First stop band of a dielectric stack of four layers

An infinite stack of period 1 has thicknesses d = 0.3, 0.3, 0.1 and 0.3 and permittivities ε = 9, 6, 1 and 3. Let ν be the period over the vacuum wavelength, and λ = (2πν)². At normal incidence −(p u′)′ = λ w u, with p = 1 and w = ε. Bound the edges ν₁ and ν₂ of the first gap.

Bounds are rounded outwards (lower ones down, upper ones up). Percentages come from the printed numbers, and those after “at least” are rounded down.

The edges are the two lowest antiperiodic eigenvalues λⱼ = 1/xⱼ, and by Hadamard's theorem the period's transfer matrix has (2 + tr T)/4 = Π(1 − λxⱼ). A layer with r = d/p, m = wd and φ² = λrm multiplies (u, pu′) by [[cos φ, r sin φ/φ], [−λm sin φ/φ, cos φ]]. The running product T is a power series with exact rational coefficients, shown here cut short and rounded:

through layer | r | m | T₁₁ | T₁₂ | T₂₁ | T₂₂
1 | 0.3 | 2.7 | 1 − 0.405λ + 0.0273375λ² | 0.3 − 0.0405λ | −2.7λ + 0.3645λ² | 1 − 0.405λ + 0.0273375λ²
2 | 0.3 | 1.8 | 1 − 1.485λ + 0.33109λ² | 0.6 − 0.27λ | −4.5λ + 1.9845λ² | 1 − 1.215λ + 0.27034λ²
3 | 0.1 | 0.1 | 1 − 1.94λ + 0.53772λ² | 0.7 − 0.39467λ | −4.6λ + 2.1557λ² | 1 − 1.28λ + 0.30352λ²
4 | 0.3 | 0.9 | 1 − 3.455λ + 1.5115λ² | 1 − 0.88667λ | −5.5λ + 4.5632λ² | 1 − 2.045λ + 0.86290λ²

The full, unrounded product has
(2 + tr T)/4 ≈ 1 − 1.375 λ + 0.59358958 λ² − 0.10188969 λ³ + 0.0093500463 λ⁴ − 0.00053297006 λ⁵ + …

The xⱼ are the Green's operator's eigenvalues, all positive, and Newton's identities give its traces sₙ = Σ xⱼⁿ:
s₁ = Σr Σm/4 = 1×5.5/4 = 1.375
s₂ ≈ 1.375 s₁ − 0.59358958 × 2 ≈ 0.70344584
s₃ ≈ 1.375 s₂ − 0.59358958 s₁ + 0.10188969 × 3 ≈ 0.45672143
s₄ ≈ 1.375 s₃ − 0.59358958 s₂ + 0.10188969 s₁ − 0.0093500463 × 4 ≈ 0.31313198
s₅ ≈ 1.375 s₄ − 0.59358958 s₃ + 0.10188969 s₂ − 0.0093500463 s₁ + 0.00053297006 × 5 ≈ 0.22093381

Since x₁ ≤ s₁, ν₁ ≥ 0.135 (Lyapunov, Krein). The ratio sₙ/sₙ₋₁ bounds x₁ from below, being a weighted mean of the xⱼ. Likewise the roots of (s₃ − xs₂)(s₅ − xs₄) = (s₄ − xs₃)² are Ritz values, and bound x₁ and x₂ from below. From these s₂ to s₅, x² − 1.061999x + 0.2443767 ≈ 0, so x₁ ≥ 0.72486 and x₂ ≥ 0.337. Each leaves less of s₅ for the other: x₁⁵ + x₂⁵ ≤ s₅, with x₂ ≤ x₁, gives x₁ ≤ 0.73643 and x₂ ≤ 0.462. The exact traces confirm all four. Without rounding, in terms of ν = 1/(2π√x), and ending at other traces, against a true gap of about 0.06617 (uncertified, from the roots of 2 + tr T):

last trace | ν₁ | ν₂ | share of the gap proved
1 | ≥ 0.135 | ≥ 0.191 | none
2 | [0.173, 0.223] | ≥ 0.206 | none
3 | [0.181, 0.198] | ≥ 0.211 | 19.6%
4 | [0.1840, 0.1910] | [0.218, 0.448] | 40.8%
5 | [0.1854, 0.1870] | [0.234, 0.275] | 71.0%
6 | [0.18590, 0.18605] | [0.2478, 0.2551] | 93.3%
7 | [0.185953, 0.185966] | [0.2514, 0.2526] | 98.9%
8 | [0.1859576, 0.1859587] | [0.25202, 0.25220] | 99.8%
9 | [0.1859580, 0.1859581] | [0.252116, 0.252141] | 99.98%

Nine traces take 14 ms and forbid 0.1859581 < ν < 0.252116, a band 30% as wide as its central frequency. By their upper bounds, the two edges supply at least 53% and 28% of s₁, and 86% and 13% of s₃. The travel time is Σ√(rm) ≈ 0.900 + 0.735 + 0.100 + 0.520, so Bragg's condition gives ν ≈ 0.222, inside the gap.